25 particles with the Coulomb repulsion 1/r in a periodic 2D cell

25 identical classical particles lie in a periodic cell of area 25, which is a 1 : 3 rectangle. They and their images interact by v(r) = 1/r, in a uniform neutralizing background. Enclose e₀, the least value of the energy per particle e.

Bounds, including those on the frustration, are rounded outwards (lower ones down, upper ones up). Gaps come from the printed bounds.

The edges are 2.887, 8.66, and the wave exp(2πik·x) with indices (n₁ n₂) has k² = q/75, where q = 9n₁² + n₂². Take Ewald's split v = s + w with s = erfc(√π r)/r, and let a hat denote the Fourier transform. Then e = b + ½ Σ s(r) + ½ Σ m ŵ(k). The first sum is over a particle's partners and images, averaged over particles, and the second over k ≠ 0, with m = |Σ exp(2πik·x)|²/625. The constant is b = [−ŝ(0) − w(0)]/2 = −2. Both sums are nonnegative, and a particle's own images give 1.60×10⁻¹³, so e₀ ≥ −2.0000.

A Bravais lattice fits if its reciprocal basis has integer indices with determinant ±25. The best found are:
basis | q | first three r (partners) | ½ Σ s | ½ Σ m ŵ | e, at most
(3 2) (2 −7) | 85, 85 | 1.065 (4), 1.095 (2), 1.826 (2) | 0.019827833 | 0.019827833 | −1.96034433
(1 8) (3 −1) | 73, 82 | 0.987 (2), 1.046 (2), 1.249 (2) | 0.02340 | 0.02340 | −1.95320
(2 −5) (3 5) | 61, 106 | 0.902 (2), 1.189 (2), 1.206 (2) | 0.0309 | 0.0309 | −1.9382
(1 7) (3 −4) | 58, 97 | 0.879 (2), 1.137 (2), 1.428 (2) | 0.0356 | 0.0356 | −1.9288
None of 304 numerical descents beats the first.

Following Delsarte and Yudin, move a function g(x) = Σ g_k cos(2πk·x)/25 from the first sum to the second. Both stay nonnegative if g lies below s summed over images and g_k ≥ −ŵ(k), and the bound rises by [g₀ − g(0)]/2. Linear programs find g, and Taylor bounds on boxes prove the inequality. Gaps are relative to the 0.0397 between b and the upper bound. Unused waves have g_k = 0, so their ½ Σ m ŵ is dropped, which is listed for the best trial on the same scale. The relaxed (dual) optimum can give an unused wave an impossible m ≤ −0.002, and the first with k² < 5.5 is named.
q up to | waves | lower bound | gap | dropped | violated | seconds
25 | 28 | −1.9915 | 78% | 50% | m(1 5) = −0.49 | 0.3
49 | 54 | −1.9828 | 57% | 50% | m(2 4) = −0.29 | 0.3
82 | 84 | −1.9807 | 51% | 50% | m(3 6) = −0.26 | 0.3
162 | 176 | −1.960535 | 0.48% | under 0.1% | m(0 13) = −0.23 | 0.99 (second of two passes)
250 | 268 | −1.96034761 | 0.0083% | under 0.1% | – | 1.3 (second of two passes)
373 | 402 | −1.96034476 | 0.0011% | under 0.1% | – | 1.3
So −1.96034476 ≤ e₀ ≤ −1.96034433. The smallest gaps also reflect the solver's tolerance, which tightens from row to row.

Some waves of the best certificate, with m averaged over those related by symmetry (uncertified; 0 means zero within the solvers' tolerance):
indices | number | q | k | ŵ | ŵ + g_k | m, relaxed | m, trial
(0 1) | 2 | 1 | 0.115 | 6.69 | 6.72 | 0 | 0
(0 2) | 2 | 4 | 0.231 | 2.44 | 2.46 | 0 | 0
(0 3) | 2 | 9 | 0.346 | 1.11 | 1.12 | 0 | 0
(1 7) | 4 | 58 | 0.879 | 0.0313 | 0.0101 | 0 | 0
(2 5) | 4 | 61 | 0.902 | 0.0264 | 0.00484 | 0 | 0
(0 8) | 2 | 64 | 0.924 | 0.0223 | 0.0033 | 0 | 0
(2 6) | 4 | 72 | 0.980 | 0.0143 | 0.00013 | 0 | 0
(1 8) | 4 | 73 | 0.987 | 0.0136 | 9.1×10⁻⁷ | 0 | 0
(0 9) | 2 | 81 | 1.039 | 0.00884 | 3.3×10⁻⁷ | 0 | 0
(3 0) | 2 | 81 | 1.039 | 0.00884 | 8.1×10⁻⁷ | 0 | 0
(3 1) | 4 | 82 | 1.046 | 0.00838 | 1.8×10⁻⁷ | 0 | 0
(2 7) | 4 | 85 | 1.065 | 0.00716 | 0 | 0.50 | 0.50
(3 2) | 4 | 85 | 1.065 | 0.00716 | 0 | 0.50 | 0.50
(1 9) | 4 | 90 | 1.095 | 0.00551 | 0 | 0.50 | 0.50
(3 3) | 4 | 90 | 1.095 | 0.00551 | 7.3×10⁻⁷ | 0 | 0
(3 4) | 4 | 97 | 1.137 | 0.00384 | 6.9×10⁻⁷ | 0 | 0
(0 10) | 2 | 100 | 1.155 | 0.00329 | 0.0020 | 0 | 0
(2 8) | 4 | 100 | 1.155 | 0.00329 | 2.4×10⁻⁷ | 0 | 0
(3 5) | 4 | 106 | 1.189 | 0.00242 | 1.4×10⁻⁶ | 0 | 0
(1 10) | 4 | 109 | 1.206 | 0.00208 | 0.0015 | 0 | 0

The infinite triangular crystal has e = −1.96051579. This cell provably frustrates it, by between 0.000171 and 0.000172 per particle.